Conserved strings in an Ising model with transverse fields on some sites on an open chain of five sites

Each site has a spin ½ with Pauli matrices X, Y, Z, and a string is a product of these. Find the lowest eigenvalue E₀, and the next, of
  (a) H = 3Z₁Z₂ − Z₂Z₃ − Z₃Z₄ + 3Z₄Z₅ − 3X₃ − 3X₅
  (b) H = −2Z₁Z₂ − 2Z₂Z₃ − 2Z₃Z₄ − 2Z₄Z₅ − X₃
  (c) H = −2Z₁Z₂ − 2Z₂Z₃ − 2Z₃Z₄ − 2Z₄Z₅ − X₅

Lower bounds are rounded down. Percentages come from the rounded numbers as printed.

(a) A sum Σ aP of mutually anticommuting strings squares to Σ a², so it is at least −√(Σ a²). Splitting the terms into such groups,
  −3X₃ − Z₂Z₃ ≥ −√(9 + 1) = −√10
  −3X₅ + 3Z₄Z₅ ≥ −√(9 + 9) = −3√2
  3Z₁Z₂ − Z₃Z₄ ≥ −4 (term by term)
and E₀ ≥ −4 − 3√2 − √10 ≥ −11.4050.

The independent strings q₁ = Z₁Z₂ and q₂ = Z₂Z₄ commute with each other and with every term, so each can be set to ±1. Since Z₃Z₄ = q₂·Z₂Z₃, Z₁Z₂ = q₁,
  H = 3q₁ + (−1 − q₂)Z₂Z₃ − 3X₃ + 3Z₄Z₅ − 3X₅.
Here Z₂Z₃ and X₃ anticommute, and Z₄Z₅ and X₅ anticommute, while the two groups commute. In a sector both groups and their product are traceless, so each gives a square root with either sign.

Each row is a sector. Its lowest level is the constant, if any, minus the length of each vector of coefficients.
q₁ q₂ | constant | coefficients of Z₂Z₃, X₃ | coefficients of Z₄Z₅, X₅ | lowest level
+ + | 3 | (−2, −3) | (3, −3) | 3 − 3√2 − √13 ≈ −4.848
+ − | 3 | (0, −3) | (3, −3) | −3√2 ≈ −4.243
− + | −3 | (−2, −3) | (3, −3) | −3 − 3√2 − √13 ≈ −10.848
− − | −3 | (0, −3) | (3, −3) | −6 − 3√2 ≈ −10.243

Each choice of the q's and of the roots' signs holds two states. So E₀ = −3 − 3√2 − √13 ≈ −10.8482, with two states. The next level is −6 − 3√2, and the gap is −3 + √13 ≈ 0.6056. The first bound was 5.1% too low.

(b) Grouping the terms,
  −X₃ − 2Z₂Z₃ ≥ −√(1 + 4) = −√5
  −2Z₁Z₂ − 2Z₃Z₄ − 2Z₄Z₅ ≥ −6 (term by term)
and E₀ ≥ −6 − √5 ≥ −8.2361.

The independent strings q₁ = Z₁Z₂, q₂ = Z₂Z₄ and q₃ = Z₄Z₅ commute with each other and with every term, so each can be set to ±1. Since Z₃Z₄ = q₂·Z₂Z₃, Z₁Z₂ = q₁, Z₄Z₅ = q₃,
  H = −2q₁ − 2q₃ + (−2 − 2q₂)Z₂Z₃ − X₃.
Here Z₂Z₃ and X₃ anticommute. In a sector their sum is traceless, and gives a square root with either sign.

q₁ q₂ q₃ | constant | coefficients of Z₂Z₃, X₃ | lowest level
+ + + | −4 | (−4, −1) | −4 − √17 ≈ −8.123
+ + − | 0 | (−4, −1) | −√17 ≈ −4.123
+ − + | −4 | (0, −1) | −5
+ − − | 0 | (0, −1) | −1
− + + | 0 | (−4, −1) | −√17 ≈ −4.123
− + − | 4 | (−4, −1) | 4 − √17 ≈ −0.123
− − + | 0 | (0, −1) | −1
− − − | 4 | (0, −1) | 3

Each choice of the q's and of the roots' signs holds two states. So E₀ = −4 − √17 ≈ −8.1231, with two states. The next level is −5, and the gap is −1 + √17 ≈ 3.1231. The first bound was 1.4% too low.

(c) Grouping the terms,
  −X₅ − 2Z₄Z₅ ≥ −√(1 + 4) = −√5
  −2Z₁Z₂ − 2Z₂Z₃ − 2Z₃Z₄ ≥ −6 (term by term)
and E₀ ≥ −6 − √5 ≥ −8.2361.

The independent strings q₁ = Z₁Z₂, q₂ = Z₂Z₃ and q₃ = Z₃Z₄ commute with each other and with every term, so each can be set to ±1. Since Z₁Z₂ = q₁, Z₂Z₃ = q₂, Z₃Z₄ = q₃,
  H = −2q₁ − 2q₂ − 2q₃ − 2Z₄Z₅ − X₅.
Here Z₄Z₅ and X₅ anticommute. In a sector their sum is traceless, and gives a square root with either sign.

q₁ q₂ q₃ | constant | coefficients of Z₄Z₅, X₅ | lowest level
+ + + | −6 | (−2, −1) | −6 − √5 ≈ −8.236
+ + − | −2 | (−2, −1) | −2 − √5 ≈ −4.236
+ − + | −2 | (−2, −1) | −2 − √5 ≈ −4.236
+ − − | 2 | (−2, −1) | 2 − √5 ≈ −0.236
− + + | −2 | (−2, −1) | −2 − √5 ≈ −4.236
− + − | 2 | (−2, −1) | 2 − √5 ≈ −0.236
− − + | 2 | (−2, −1) | 2 − √5 ≈ −0.236
− − − | 6 | (−2, −1) | 6 − √5 ≈ 3.764

Each choice of the q's and of the roots' signs holds two states. So E₀ = −6 − √5 ≈ −8.2361, with two states. The next level is −2 − √5, and the gap is 4. The first bound was already exact.